30 free fermions in a floor plan of ten rectangles

· A B C D
E F G H ·
I · · J ·

The lettered columns are 2, 2, 1, 1 and 2 wide, and the rows, from the top, 1, 2 and 2 high. Spinless fermions fill the lowest 30 levels λₙ of the continuum −∇² in their union, which has hard walls. Bound each level and the total energy. Which level is sin πx sin πy?

Bounds are rounded outwards (lower ones down, upper ones up). Gaps and percentages come from the printed bounds.

With area 24, the Li–Yau bound on the sum is 2π×30²/24 ≥ 235.6. Cutting the region into rectangles, and freeing each side that isn't entirely wall, lowers every level. A rectangle's levels are π² times the sum of (half-waves/length)² along x and y:

piece | size | hard on | levels/π²
ABFG | 3×3 | bottom, top | 0 + (1/3)² = 1/9; (1/3)² + (1/3)² = 2/9; 0 + (2/3)² = 4/9; (1/3)² + (2/3)² = 5/9; (2/3)² + (1/3)² = 5/9; (2/3)² + (2/3)² = 8/9; 0 + 1 = 1; (1/3)² + 1 = 10/9; 1 + (1/3)² = 10/9; (2/3)² + 1 = 13/9; 1 + (2/3)² = 13/9; too high: 0 + (4/3)² = 16/9
C | 1×1 | top | 0 + (1/2)² = 1/4; 1 + (1/2)² = 5/4; too high: 0 + (3/2)² = 9/4
D | 2×1 | right, bottom, top | (1/4)² + 1 = 17/16; (3/4)² + 1 = 25/16; too high: (5/4)² + 1 = 41/16
EI | 2×4 | left, bottom, top | (1/4)² + (1/4)² = 1/8; (1/4)² + (1/2)² = 5/16; (1/4)² + (3/4)² = 5/8; (3/4)² + (1/4)² = 5/8; (3/4)² + (1/2)² = 13/16; (1/4)² + 1 = 17/16; (3/4)² + (3/4)² = 9/8; (3/4)² + 1 = 25/16; (1/4)² + (5/4)² = 13/8; (5/4)² + (1/4)² = 13/8; too high: (5/4)² + (1/2)² = 29/16
H | 1×2 | right | (1/2)² + 0 = 1/4; (1/2)² + (1/2)² = 1/2; (1/2)² + 1 = 5/4; too high: (3/2)² + 0 = 9/4
J | 1×2 | left, right, bottom | 1 + (1/4)² = 17/16; 1 + (3/4)² = 25/16; too high: 1 + (5/4)² = 41/16

Hard partitions raise every level:

piece | size | levels/π²
ABCFGH | 4×3 | (1/4)² + (1/3)² = 25/144; (1/2)² + (1/3)² = 13/36; (1/4)² + (2/3)² = 73/144; (3/4)² + (1/3)² = 97/144; (1/2)² + (2/3)² = 25/36; (3/4)² + (2/3)² = 145/144; (1/4)² + 1 = 17/16; 1 + (1/3)² = 10/9; (1/2)² + 1 = 5/4; 1 + (2/3)² = 13/9; (3/4)² + 1 = 25/16; (5/4)² + (1/3)² = 241/144; (1/4)² + (4/3)² = 265/144; 1 + 1 = 2; (5/4)² + (2/3)² = 289/144; (1/2)² + (4/3)² = 73/36; too high: (3/4)² + (4/3)² = 337/144
D | 2×1 | (1/2)² + 1 = 5/4; 1 + 1 = 2; too high: (3/2)² + 1 = 13/4
EI | 2×4 | (1/2)² + (1/4)² = 5/16; (1/2)² + (1/2)² = 1/2; (1/2)² + (3/4)² = 13/16; 1 + (1/4)² = 17/16; (1/2)² + 1 = 5/4; 1 + (1/2)² = 5/4; 1 + (3/4)² = 25/16; (1/2)² + (5/4)² = 29/16; 1 + 1 = 2; (3/2)² + (1/4)² = 37/16; too high: (1/2)² + (3/2)² = 5/2
J | 1×2 | 1 + (1/2)² = 5/4; 1 + 1 = 2; too high: 1 + (3/2)² = 13/4

Crouzeix–Raviart levels μₙ on triangles of diameter at most h give 1/λₙ ≤ 1/μₙ + (0.1893h)² (Liu). This proves λ₃₃ ≥ 22.6, which lets the Lehmann–Goerisch method turn 32 piecewise polynomial Ritz functions into lower bounds. Level by level, there are four lower bounds and two upper ones:

n | ≥ cut | ≥ enclosing 8×5 box | ≥ Liu | ≥ Lehmann | ≤ Ritz | ≤ partitioned
1 | 1.09 | 0.54 | 1.55 | 1.56199 | 1.56200 | 1.72
2 | 1.23 | 1.01 | 2.40 | 2.41770 | 2.41772 | 3.09
3 | 2.19 | 1.73 | 3.26 | 3.27851 | 3.27853 | 3.57
4 | 2.46 | 1.78 | 4.35 | 4.37394 | 4.37395 | 4.94
5 | 2.46 | 2.19 | 4.88 | 4.90743 | 4.90744 | 5.01
6 | 3.08 | 2.86 | 5.69 | 5.73877 | 5.73878 | 6.65
7 | 4.38 | 2.96 | 6.38 | 6.44291 | 6.44293 | 6.86
8 | 4.93 | 3.70 | 7.54 | 7.60002 | 7.60003 | 8.02
9 | 5.48 | 4.04 | 7.84 | 7.93179 | 7.93182 | 9.94
10 | 5.48 | 4.16 | 9.17 | 9.28027 | 9.28030 | 10.49
11 | 6.16 | 4.25 | 9.64 | 9.75069 | 9.75074 | 10.49
12 | 6.16 | 4.94 | 10.27 | 10.38857 | 10.38862 | 10.97
13 | 8.01 | 5.43 | 10.65 | 10.75852 | 10.75856 | 12.34
14 | 8.77 | 5.94 | 11.09 | 11.21791 | 11.21795 | 12.34
15 | 9.86 | 6.02 | 11.66 | 11.79347 | 11.79351 | 12.34
16 | 10.48 | 6.47 | 11.68 | 11.81346 | 11.81350 | 12.34
17 | 10.48 | 6.93 | 12.17 | 12.32403 | 12.32407 | 12.34
18 | 10.48 | 7.13 | 12.98 | 13.17903 | 13.17909 | 14.26
19 | 10.96 | 7.40 | 13.45 | 13.64278 | 13.64286 | 15.43
20 | 10.96 | 7.70 | 14.11 | 14.32544 | 14.32552 | 15.43
21 | 11.10 | 7.95 | 15.28 | 15.54760 | 15.54775 | 16.52
22 | 12.33 | 8.78 | 15.37 | 15.60138 | 15.60154 | 17.89
23 | 12.33 | 9.10 | 16.17 | 16.45000 | 16.45020 | 18.17
24 | 14.25 | 9.13 | 17.20 | 17.47943 | 17.47993 | 19.74
25 | 14.25 | 10.02 | 17.69 | 17.98371 | 17.98438 | 19.74
26 | 15.42 | 10.17 | 17.92 | 18.19658 | 18.19757 | 19.74
27 | 15.42 | 10.26 | 18.39 | 18.69444 | 18.69518 | 19.74
28 | 15.42 | 10.48 | 19.35 | 19.71719 | 19.71852 | 19.81
29 | 16.03 | 11.10 | 19.36 | 19.73911 | 19.73923 | 20.02
30 | 16.03 | 11.25 | 19.75 | 20.13193 | 20.13387 | 22.83

Below, bracketing sums the cut and partitioned columns, and the finer Liu row and the last row sum theirs. The other rows are separate runs. Rows with a polynomial degree use Lehmann–Goerisch and Ritz, on meshes that are plain or graded towards the re-entrant corners. Liu's totals are compared with the last upper bound.

method | size | total ≥ | total ≤ | gap/upper | time
bracketing | 6 and 4 pieces | 267 | 383 | 30% | –
Liu, h = 0.50 | 726 edges | 290.1 | – | 18% | 0.1 s
Liu, h = 0.13 | 11976 edges | 347.2 | – | 1.4% | 2.9 s
degree 2 | 223 functions | no bound, as Ritz value 32 is 24.59 | 372.8 | – | 20 ms
degree 3 | 523 functions | 342 | 354 | 3.4% | 80 ms
degree 3, graded | 967 functions | 347.5 | 353.2 | 1.6% | 0.1 s
degree 5, graded | 4021 functions | 352.2686 | 352.2761 | 0.0021% | 0.9 s

The function sin πx sin πy vanishes on every grid line, so 2π² = 19.739… is an exact level. Only the enclosure of λ₂₉ contains it, so it is that level, and simple. It has 24 nodal domains, where Courant's theorem allows 29.